Bound states of a network with seven attractive vertices and two leads

The wires are AB, AD, AH, BC, BE, CK, DF, DG, DJ, EH, FI, GJ, IK of length 1. Half-infinite leads start at B and E. A continuous ψ has the energy ∫ψ′² + Σαψ(vertex)², with α = −1 at A, B, F, G, H, I and K; α = 0 at D; α = 2 at C, E and J. Count the levels λ = −κ² below the continuum, and bound them.

Bounds on λ and κ are rounded outwards (lower ones down, upper ones up), and for the supersolution κ coth κℓ is rounded down and κ/sinh κℓ up. Percentages and factors come from the printed bounds, and are rounded up.

For given vertex values, named after the vertices, the least energy is approached with ψ linear on the wires and nearly constant on the leads:

2A² + 2B² + 4C² + 4D² + 4E² + F² + G² + H² + I² + 4J² + K² − 2AB − 2AD − 2AH − 2BC − 2BE − 2CK − 2DF − 2DG − 2DJ − 2EH − 2FI − 2GJ − 2IK
= 4(C − B/4 − K/4)² + 4(E − B/4 − H/4)² + (F − D − I)² + (G − D − J)² + 3(J − 2D/3)² + (2/3)(D − 3A/2 − 3I/2)² + (3/4)(H − 4A/3 − B/3)² − (5/6)(A + 8B/5 + 9I/5)² + (71/20)(B + 48I/71 − 5K/71)² − (30/71)(I + 59K/30)² + (71/30)K².

With two negative squares, there are exactly two negative levels.

Cutting every wire at its midpoint lowers all levels, and forcing ψ = 0 at a vertex's neighbours raises the lowest. Either way, each attractive vertex is left at the centre of a star, whose κ solves one equation.

vertex | cut star | pinned star
A | κ[3 tanh(κ/2)] = 1, κ ≤ 0.84 | unbound: Σ1/ℓ = 3 ≥ 1
B | κ[1 + 3 tanh(κ/2)] = 1, κ ≤ 0.553 | unbound: Σ1/ℓ = 3 ≥ 1
F, G, H, I, K | κ[2 tanh(κ/2)] = 1, κ ≤ 1.044 | unbound: Σ1/ℓ = 2 ≥ 1

So λ₁ ≥ −1.09. No pinned star binds, though the network does.

For given vertex values, the least energy plus κ²∫ψ² is a quadratic form. Its matrix Q has the diagonal α + κ×(leads) + Σκ coth κℓ and the off-diagonals −κ/sinh κℓ. At κ = 0.8, (κ coth κℓ, κ/sinh κℓ) is (1.204, 0.901) for ℓ = 1. Rounded down and applied to (18, 11, 18, 25, 5, 80, 23, 15, 100, 10, 76), Q gives

A: 2.612×18 − 0.901×(11 + 25 + 15) = 1.065
B: 3.412×11 − 0.901×(18 + 18 + 5) = 0.591
C: 4.408×18 − 0.901×(11 + 76) = 0.957
D: 4.816×25 − 0.901×(18 + 80 + 23 + 10) = 2.369
E: 5.208×5 − 0.901×(11 + 15) = 2.614
F: 1.408×80 − 0.901×(25 + 100) = 0.015
G: 1.408×23 − 0.901×(25 + 10) = 0.849
H: 1.408×15 − 0.901×(18 + 5) = 0.397
I: 1.408×100 − 0.901×(80 + 76) = 0.244
J: 4.408×10 − 0.901×(25 + 23) = 0.832
K: 1.408×76 − 0.901×(18 + 100) = 0.69

Such a positive vector with no negative row (a supersolution) makes Q positive semidefinite, so λ₁ ≥ −0.64. In general Q has one negative pivot for each level below −κ². Take the pivots from A to K.

At κ = 0.793 they are 2.60, 3.08, 4.14, 4.46, 4.91, 1.22, 1.19, 0.812, 0.715, 3.02, 0.0037, and at 0.792 the negative one is K's −0.0021, so −0.6289 ≤ λ₁ ≤ −0.6272.
At κ = 0.37 they are 2.14, 2.06, 3.63, 3.62, 3.92, 0.826, 0.741, −0.058, 1.34, 4.02, 0.013, and at 0.369 the negative ones are H's −0.060 and K's −0.0044, so −0.13690 ≤ λ₂ ≤ −0.13616.

Against those upper bounds, κ² of the deepest cut stars overstates the binding energies by at most 74% and a factor of 8.1, and the supersolution, with κ set just above the numerical ground state's, overstates the first by at most 2.1%.

With R the inverse of the zero-energy form's matrix, changing one α by −1/Rᵥᵥ makes that form singular, and a level passes through zero.

vertex | α | Rᵥᵥ | the count becomes
A | −1 | −70/71 | 1 for α ≥ 1/70 ≈ 0.0143
B | −1 | 2/71 | 3 for α < −73/2
C | 2 | 25/71 | 3 for α < −21/25 ≈ −0.840
D | 0 | 30/71 | 3 for α < −71/30 ≈ −2.37
E | 2 | 3/71 | 3 for α < −65/3
F | −1 | 25/71 | 3 for α < −96/25 ≈ −3.84
G | −1 | 178/71 | 3 for α < −249/178 ≈ −1.40
H | −1 | −82/71 | 1 for α ≥ −11/82 ≈ −0.134
I | −1 | −52/71 | 1 for α ≥ 19/52 ≈ 0.365
J | 2 | 37/71 | 3 for α < 3/37 ≈ 0.0811
K | −1 | 30/71 | 3 for α < −101/30 ≈ −3.37